Ground-space overlaps and the gap of a qutrit chain with a matrix-product ground state

On an infinite chain with the states |0⟩, |1⟩, |2⟩, Ω has amplitudes ⋯A(s₁)A(s₂)⋯, where
A(0) = [[1,3], [−2,1]]
A(1) = [[3,1], [1,1]]
A(2) = [[1,2], [−1,−2]]
In H = Σhᵢ, each h projects 2 adjacent sites on the kernel of their density matrix in Ω. Bound the bulk gap Δ.

All bounds are rounded outwards (lower ones down, upper ones up). Percentages come from the printed bounds.

The entries of A(s₁)A(s₂) give the 2-site states that occur in Ω:
(1,1): −5|00⟩ + 6|01⟩ − 2|02⟩ + |10⟩ + 10|11⟩ + 2|12⟩ − 3|20⟩ + 5|21⟩ − |22⟩
(1,2): 6|00⟩ + 4|01⟩ − 4|02⟩ + 10|10⟩ + 4|11⟩ + 4|12⟩ + 5|20⟩ + 3|21⟩ − 2|22⟩
(2,1): −4|00⟩ − 5|01⟩ − 3|02⟩ − |10⟩ + 4|11⟩ + 3|20⟩ − 5|21⟩ + |22⟩
(2,2): −5|00⟩ − |01⟩ − 6|02⟩ + 4|10⟩ + 2|11⟩ − 5|20⟩ − 3|21⟩ + 2|22⟩
They span 4 of 9 dimensions. Products of length 2 span all 2×2 matrices and 3 sites have exactly 4 zero-energy states. So on any longer stretch those differ only by their end indices, and Ω is the infinite chain's only one.

Lower bounds. Let εₘ be the least nonzero level of m consecutive terms with open ends. Terms more than 1 apart commute, so their products are ≥ 0, and ‖h‖ ≤ 1. Squaring the block and adding its translates, as Knabe did, then gives Δ ≥ (mεₘ − 1)/(m − 1). Gosset and Mozgunov's weights j(m + 1 − j) on the terms give (35/32)(ε₅ − 1/7) at m = 5. A semidefinite program also finds a γ for which H² − γH splits into positive m-term pieces and positive distant products, so Δ ≥ γ.
m | largest matrix | εₘ ≥ | Knabe | Gosset–Mozgunov | unknowns in the program | γ | seconds
2 | 27 | 0.2845 | none | none | 15 | fails (≈ −0.029) | 0.01
3 | 81 | 0.2500 | none | none | 276 | 0.1303 | 0.1
4 | 243 | 0.2199 | none | 0.0236 | 3003 | 0.13625 | 8
5 | 729 | 0.2002 | 0.000250 | 0.0627 | – | not run | 0.6

The transfer map E(X) = ΣA(s)XA(s)ᵀ is [[11,8,8,14], [0,2,−7,0], [0,−7,2,0], [6,1,1,6]] on X₁₁,X₁₂,X₂₁,X₂₂. From (x + 5)(x + 1)(x − 9)(x − 18) = 0 its top eigenvalue is λ = 18, with left eigenvector L = [[138,55], [55,161]] and right R = diag(2, 1). The next in modulus is 9, so the correlation length is 1.44.

Inner products of n-site ground states are entries of Eⁿ:
E²: [[205,62,62,238], [0,53,−28,0], [0,−28,53,0], [102,49,49,120]]
E³: [[3683,1568,1568,4298], [0,302,−427,0], [0,−427,302,0], [1842,691,691,2148]]
E⁴: [[66301,25922,25922,77350], [0,3593,−2968,0], [0,−2968,3593,0], [33150,13429,13429,38676]]
They fix δ = ‖G_XY G_YZ − G_XYZ‖, where G projects on the zero-energy states of adjacent stretches X, Y, Z. Following Fannes, Nachtergaele and Werner, cover the chain by blocks XY of m terms, s = |X| = |Z| sites apart. Each is at least εₘ(1 − G), and those projectors add up to an operator with gap at least 1 − 2δ. Averaging over the s placements gives Δ ≥ (s/m)εₘ(1 − 2δ):
2+1+2 sites: δ ≤ 0.704, no bound
2+2+2 sites: δ ≤ 0.258, Δ ≥ (2/3)·0.2500·0.484 ≥ 0.0806
3+2+3 sites: δ ≤ 0.268, Δ ≥ (3/4)·0.2199·0.464 ≥ 0.0765
3+3+3 sites: δ ≤ 0.144, Δ ≥ (3/5)·0.2002·0.712 ≥ 0.0855
Nachtergaele's martingale method instead sorts an excitation by the leftmost site Z at which it leaves the ground space. If YZ has n sites and m terms, X is infinite and δ√n < 1, then Δ ≥ εₘ(1 − δ√n)²/m:
∞+2+1 sites: δ ≤ 0.259, δ√3 ≤ 0.449, Δ ≥ 0.2845·0.551²/2 ≥ 0.0431
∞+3+1 sites: δ ≤ 0.133, δ√4 ≤ 0.266, Δ ≥ 0.2500·0.734²/3 ≥ 0.0448
∞+4+1 sites: δ ≤ 0.0613, δ√5 ≤ 0.138, Δ ≥ 0.2199·0.862²/4 ≥ 0.0408
∞+5+1 sites: δ ≤ 0.0309, δ√6 ≤ 0.076, Δ ≥ 0.2002·0.924²/5 ≥ 0.0341

One site has density matrix [[2857,429,876], [429,3875,240], [876,240,1134]]/7866. A single mode Σₓe^(ikx)(Oₓ − ⟨O⟩)Ω is orthogonal to Ω, so Δ is at most its energy f/S, where f and S are the Fourier sums over all x of ⟨O₀†HOₓ⟩ and of the connected Cₓ = ⟨O₀†Oₓ⟩. Cₓ and S come from unrounded values:
O | ⟨O⟩ | C₀, C₁, C₂ | f | k | S | Δ ≤
|0⟩⟨0| | 0.363 | 0.231, 0.0245, −0.00146 | 0.296 + 0.0104 cos k | 0 | 0.278 | 1.11
|0⟩⟨1| | 0.0545 | 0.490, 0.0483, 0.0702 | 0.345 − 0.0181 cos k | 0 | 0.832 | 0.393
|0⟩⟨2| | 0.111 | 0.132, −0.00811, 0.00930 | 0.171 − 0.0152 cos k | 0 | 0.142 | 1.10
|1⟩⟨0| | 0.0545 | 0.360, 0.0483, 0.0702 | 0.2941 + 0.01723 cos k | 0 | 0.7027 | 0.444
|1⟩⟨1| | 0.493 | 0.250, 0.0771, 0.00575 | 0.2261 + 0.1143 cos k | 0 | 0.4110 | 0.829
|1⟩⟨2| | 40/1311 | 0.143, 0.0178, 0.00629 | 0.1443 + 0.01167 cos k | 0 | 0.2046 | 0.763
|2⟩⟨0| | 0.111 | 0.351, −0.00811, 0.00930 | 0.516 − 0.0275 cos k | 0 | 0.361 | 1.36
|2⟩⟨1| | 40/1311 | 0.492, 0.0178, 0.00629 | 0.740 − 0.0302 cos k | 0 | 0.553 | 1.29
|2⟩⟨2| | 63/437 | 0.123, −0.0128, 0.00992 | 0.1511 − 0.003319 cos k | π | 0.1774 | 0.871
Optimizing a plane wave of one tensor that replaces the A's on 1, 2, 3, 4, 5 sites (8, 24, 72, 216, 648 parameters, 2 s) gives Δ ≤ 0.1406, 0.1374, 0.13707, 0.13704, 0.13704 at k = 0.

So 0.13625 ≤ Δ ≤ 0.13704, a width of 0.58% of the upper bound. Overlapping blocks reach 62% of the upper bound, and the martingale method 33%.